A particle in a floor plan of 16 rectangles

· · A · · · ·
B · C · D · ·
E F G H I J K
L M N · O · ·
· P · · · · ·

The columns are 4, 3, 1, 1, 3, 1 and 1 wide, and the rows, from the top, 2, 1, 1, 3 and 2 high. Bound the lowest eigenvalue λ of the continuum −∇² in the lettered region, with ψ = 0 on its walls. Which shared edges matter most to the lower bound?

Bounds are rounded outwards (lower ones down, upper ones up). Gaps and losses come from the printed bounds.

Enlarging the region lowers λ, so the enclosing 14×9 box gives λ ≥ π²(1/196 + 1/81) ≥ 0.1722. Rounding it into a disc of the same area 63 also lowers it (Faber–Krahn), so λ ≥ 2.4048²π/63 ≥ 0.2883. Along a wall-to-wall chord of length ℓ, the kinetic energy is at least π²/ℓ² per unit probability. Summed over the axis-parallel chords through a point, 1/ℓ² is 1/196 + 1/49 = 5/196 in G; 1/196 + 1/36 = 29/882 in F; 1/64 + 1/49 = 113/3136 in N; 1/64 + 1/36 = 25/576 in M; 1/196 + 1/25 = 221/4900 in E and I; 1/64 + 1/25 = 89/1600 in L; and no less in A, B, C, D, H, J, K, O and P. So λ ≥ 5π²/196 ≥ 0.2517.

The inscribed 8×4 rectangle EFGLMN gives λ ≤ 5π²/64 ≤ 0.7711. A better trial state mixes the normalized ground states of three rectangles, each extended by zero: u₁ on EFGLMN (8×4, level 0.7711), u₂ on BEL (4×5, level 1.012) and u₃ on FMP (3×6, level 1.371). Where they overlap, (∫uᵢuⱼ, ∫∇uᵢ·∇uⱼ) is (0.558, 0.307) for u₁u₂; (0.508, 0.218) for u₁u₃. These are rounded to the safe side, and ψ = 10u₁ + 3u₂ + 2u₃ has ∫ψ² ≥ 166.8 and ∫|∇ψ|² ≤ 118.842, so λ ≤ 0.7125.

Hersch's method gives each shared edge its own number p, and adds p∫ψ² over that edge to the energy on one side and −p∫ψ² on the other, which changes nothing in total. Each rectangle then separates into intervals with these Robin coefficients at their ends (∞ at walls), and λ is at least the lowest rectangle's level. The table gives each interval's two coefficients and its ground state, with rounded constants and coordinates measured within the rectangle, and adds up the exact levels, each rounded down.

rectangle | x ends: ground state | y ends: ground state | level ≥
A | (∞, ∞): sin(πx) | (−3.05, ∞): sinh(3.05(2−y)) | 9.869 − 9.303 = 0.566
B | (∞, ∞): sin(πx/4) | (−1.01, ∞): sinh(0.173(1−y)) | 0.616 − 0.031 = 0.585
C | (∞, ∞): sin(πx) | (−3.05, 3.05): exp(−3.05y) | 9.869 − 9.303 = 0.566
D | (∞, ∞): sin(πx/3) | (−1.17, ∞): sinh(0.726(1−y)) | 1.096 − 0.528 = 0.568
E | (∞, 0.41): sin(0.552x) | (−0.34, 1.01): sin(0.516(1−y) + 0.47) | 0.305 + 0.266 = 0.571
F | (−0.41, 0.37): cosh(0.414(3−x) + 1.4) | (−0.74, ∞): sin(0.861(1−y)) | −0.172 + 0.740 = 0.568
G | (−0.37, 3.04): sin(0.892(1−x) + 0.29) | (−0.85, 3.05): sinh(0.477(1−y) + 0.16) | 0.796 − 0.228 = 0.568
H | (−3.04, 1.02): cosh(3.05(1−x) + 0.35) | (∞, ∞): sin(πy) | −9.284 + 9.869 = 0.585
I | (−1.02, 3.05): sinh(1.02(3−x) + 0.35) | (0.74, 1.17): cos(1.27y − 0.53) | −1.036 + 1.615 = 0.579
J | (−3.05, 3.06): sinh(3.05(1−x) + 3.2) | (∞, ∞): sin(πy) | −9.303 + 9.869 = 0.566
K | (−3.06, ∞): sinh(3.05(1−x)) | (∞, ∞): sin(πy) | −9.280 + 9.869 = 0.589
L | (∞, −0.09): sin(0.325x) | (∞, 0.34): sin(0.678y) | 0.105 + 0.460 = 0.565
M | (0.09, 1.02): sin(0.451(3−x) + 0.42) | (0.81, 0.74): cos(0.605y − 0.93) | 0.203 + 0.365 = 0.568
N | (−1.02, ∞): sinh(0.245(1−x)) | (∞, 0.85): sin(0.796y) | −0.061 + 0.634 = 0.573
O | (∞, ∞): sin(πx/3) | (∞, −0.74): sinh(0.721y) | 1.096 − 0.520 = 0.576
P | (∞, ∞): sin(πx/3) | (∞, −0.81): sinh(0.726y) | 1.096 − 0.527 = 0.569

Hence λ ≥ 0.565, set by L. Subdividing tightens this. Each row below uses the optimal p on its grid for the lower bound, and Rayleigh–Ritz with piecewise biquadratic functions for the upper one. Graded parts grow as 1:3:5:… from both ends.

parts per side | numbers p | functions | lower | upper | gap/upper | time
1 | 17 | 35 | 0.568 | 0.633 | 10% | 8 ms
2 equal | 98 | 197 | 0.584 | 0.622 | 6.1% | 20 ms
4 equal | 452 | 905 | 0.599 | 0.618 | 3.1% | 50 ms
8 equal | 1928 | 3857 | 0.6079 | 0.6161 | 1.3% | 0.2 s
8 graded | 1928 | 3857 | 0.6115 | 0.6153 | 0.62% | 0.2 s
16 graded | 7952 | 15905 | 0.6140 | 0.6151 | 0.18% | 0.8 s

The certificate's 0.565 closes 85% of the gap between Faber–Krahn's 0.2883 and the upper bound 0.6151.

The undivided rectangles give 0.5685 with optimal p. Here one edge at a time is held at p = 0, a plain Neumann cut, and the others are re-optimized.

edge | size of its best p | λ ≥ | loss
M–P | 0.81 | 0.4392 | 0.1293
B–E | 1.02 | 0.4432 | 0.1253
F–M | 0.74 | 0.4546 | 0.1139
M–N | 1.02 | 0.4644 | 0.1041
E–L | 0.34 | 0.4876 | 0.0809
L–M | 0.09 | 0.5482 | 0.0203
E–F | 0.42 | 0.5582 | 0.0103
G–N | 0.85 | 0.5650 | 0.0035
G–H | 3.04 | 0.5662 | 0.0023
C–G | 3.05 | 0.5667 | 0.0018
F–G | 0.38 | 0.5679 | 0.0006
A–C or I–J | 3.05 | 0.5685 | <0.0001
H–I | 1.03 | 0.5685 | <0.0001
D–I | 1.17 | 0.5685 | <0.0001

No other edge costs more than the last row. The largest p, 3.06 at J–K, isn't the most needed: its two rectangles hold <0.1% of the best trial state, and those of M–P hold 46%.